Quantum free energy of scalar vibrations on the bisected hexagonal lattice at T = 1/10

The infinite bisected hexagonal lattice has sites A to F in each cell (r₁,r₂). The bonds are A–B, A–C, A–E, A–E(0,−1), A–E(1,−1), A–F(0,−1), B–D(−1,0), B–E, B–E(0,−1), C–D, C–E, C–E(1,−1), D–E, D–E(1,0), D–E(1,−1), D–F, E–F, E–F(−1,0) and their translates, where a bare letter means cell 0. Each site has one displacement u, with mass 4 on A, D and 1 on B, C, E, F. Bonds have energy ½κ(u − u′)², with κ = 1 on every bond. With ħ and Boltzmann's constant 1, bound W, the excess of the quantum over the classical free energy per mode.

Bounds are rounded outwards (lower ones down, upper ones up), and the gaps between them come from the printed numbers.

W is the mean of g = T ln(sinh y/y), y = 5√x, over the eigenvalues x = ω² of D, the matrix of force constants with each row divided by the mass of its site. As a sum of T ln(1 + x/ν²) over Matsubara frequencies ν, g(x) has derivatives of alternating sign. The absolute entries of D map the site weights (1, 1, 1, 1, 4, 1) to (21/4, 14, 14, 21/4, 60, 14), at most 15 times as much, so x ≤ 15.

Each of the two sites A and D has six springs to mass 1, so Dᵢᵢ = 3/2 and (D²)ᵢᵢ = (3/2)² + 6×1/4 = 15/4.
Each of the three sites B, C and F has two springs to mass 4 and two springs to mass 1, so Dᵢᵢ = 4 and (D²)ᵢᵢ = 4² + 2×1/4 + 2×1 = 37/2.
Site E has six springs to mass 4 and six springs to mass 1, so Dᵢᵢ = 12 and (D²)ᵢᵢ = 12² + 6×1/4 + 6×1 = 303/2.

For k = 0, 1, …, the moments mₖ = ⟨xᵏ⟩ begin 1, 9/2, 143/4, 3043/8, 73043/16, 1830119/32, 46527731/64, 1188989769/128. The means of (15 − x)xᵏ begin 21/2, 127/4, 1247/8, 18247/16, 361171/32, 8375839/64.

A Gauss, Radau or Lobatto rule replaces the spectrum by a few weighted nodes with the same moments up to order K, fixing none, one or both ends of x's range as nodes. The others are the roots of a polynomial that is orthogonal under the weight which vanishes at those ends. The rule integrates a Hermite interpolant of g, whose remainder has one sign, so rules with a node at 0 give lower bounds and the others upper bounds.
K = 1: Lobatto gives (7/10) g(0) + (3/10) g(15), so W ≥ 0.471.
   Gauss gives g(9/2), so W ≤ 0.756.
K = 2: Radau gives (62/143) g(0) + (81/143) g(143/18), so W ≥ 0.609.
   Radau gives (441/503) g(127/42) + (62/503) g(15) ≈ 0.512 + 0.194, so W ≤ 0.706.
K = 3: Lobatto gives 0.2689 g(0) + 0.6409 g(1247/254) + 0.09023 g(15) ≈ 0 + 0.511 + 0.142, so W ≥ 0.653.
   Gauss, from the roots of 124x² − 1756x + 3469, gives 0.7741 g(2.373) + 0.2259 g(11.79) ≈ 0.385 + 0.308, so W ≤ 0.693.
K = 4: Radau, from the roots of 6938x² − 111119x + 296325, gives 0.1496 g(0) + 0.6748 g(3.380) + 0.1756 g(12.64) ≈ 0 + 0.424 + 0.249, so W ≥ 0.673.
   Radau, from the roots of 10058x² − 112409x + 190590, gives 0.7040 g(2.084) + 0.2383 g(9.092) + 0.057749 g(15) ≈ 0.32020 + 0.27810 + 0.09071, so W ≤ 0.690.
K = 5: Lobatto, from the roots of 762360x² − 11557354x + 29356807, gives 0.1366 g(0) + 0.6742 g(3.227) + 0.16765 g(11.933) + 0.02159 g(15) ≈ 0 + 0.4108 + 0.2302 + 0.0339, so W ≥ 0.6749.
   Gauss, from the roots of 177292x³ − 3158102x² + 12083914x − 8912911, gives 0.3233 g(0.9702) + 0.51134 g(4.051) + 0.16534 g(12.79) ≈ 0.0853 + 0.3611 + 0.2365, so W ≤ 0.6829.

Gaps are relative to the last row's midpoint, W ≈ 0.682, and some odd K are skipped.
K | W ≥ | W ≤ | gap/W
6 | 0.6802 | 0.6827 | 0.37%
7 | 0.6814 | 0.6826 | 0.18%
8 | 0.68169 | 0.68237 | 0.10%
10 | 0.68187 | 0.68207 | 0.029%
12 | 0.681923 | 0.682005 | 0.012%
14 | 0.681970 | 0.681997 | 0.0040%
16 | 0.6819744 | 0.6819822 | 0.0011%
18 | 0.6819782 | 0.6819814 | 0.00047%
20 | 0.6819792 | 0.6819804 | 0.00018%
These rules and 20 exact moments took 0.3 s. The Wigner–Kirkwood series begins with about 1.875 − 12.41 + 209.6 − 4718 ≈ −4519, with growing terms. Over a range of T, K = 8 gives:
T | W ≥ | W ≤
2/5 | 0.364697 | 0.364699
1/5 | 0.534204 | 0.534269
1/10 | 0.68169 | 0.68237
1/20 | 0.7889 | 0.7908
1/40 | 0.8594 | 0.8624

Doubling the mass of every B changes the moments to 1, 25/6, 100/3, 17357/48, 104687/24, …, and K = 20 then gives 0.6400785 ≤ W′ ≤ 0.6400798. The reduced isotopic partition-function ratio r per B has ln r = 6(W − W′)/T, so 2.51396 ≤ ln r ≤ 2.51412, where Bigeleisen and Mayer's first-order formula gives 8.33.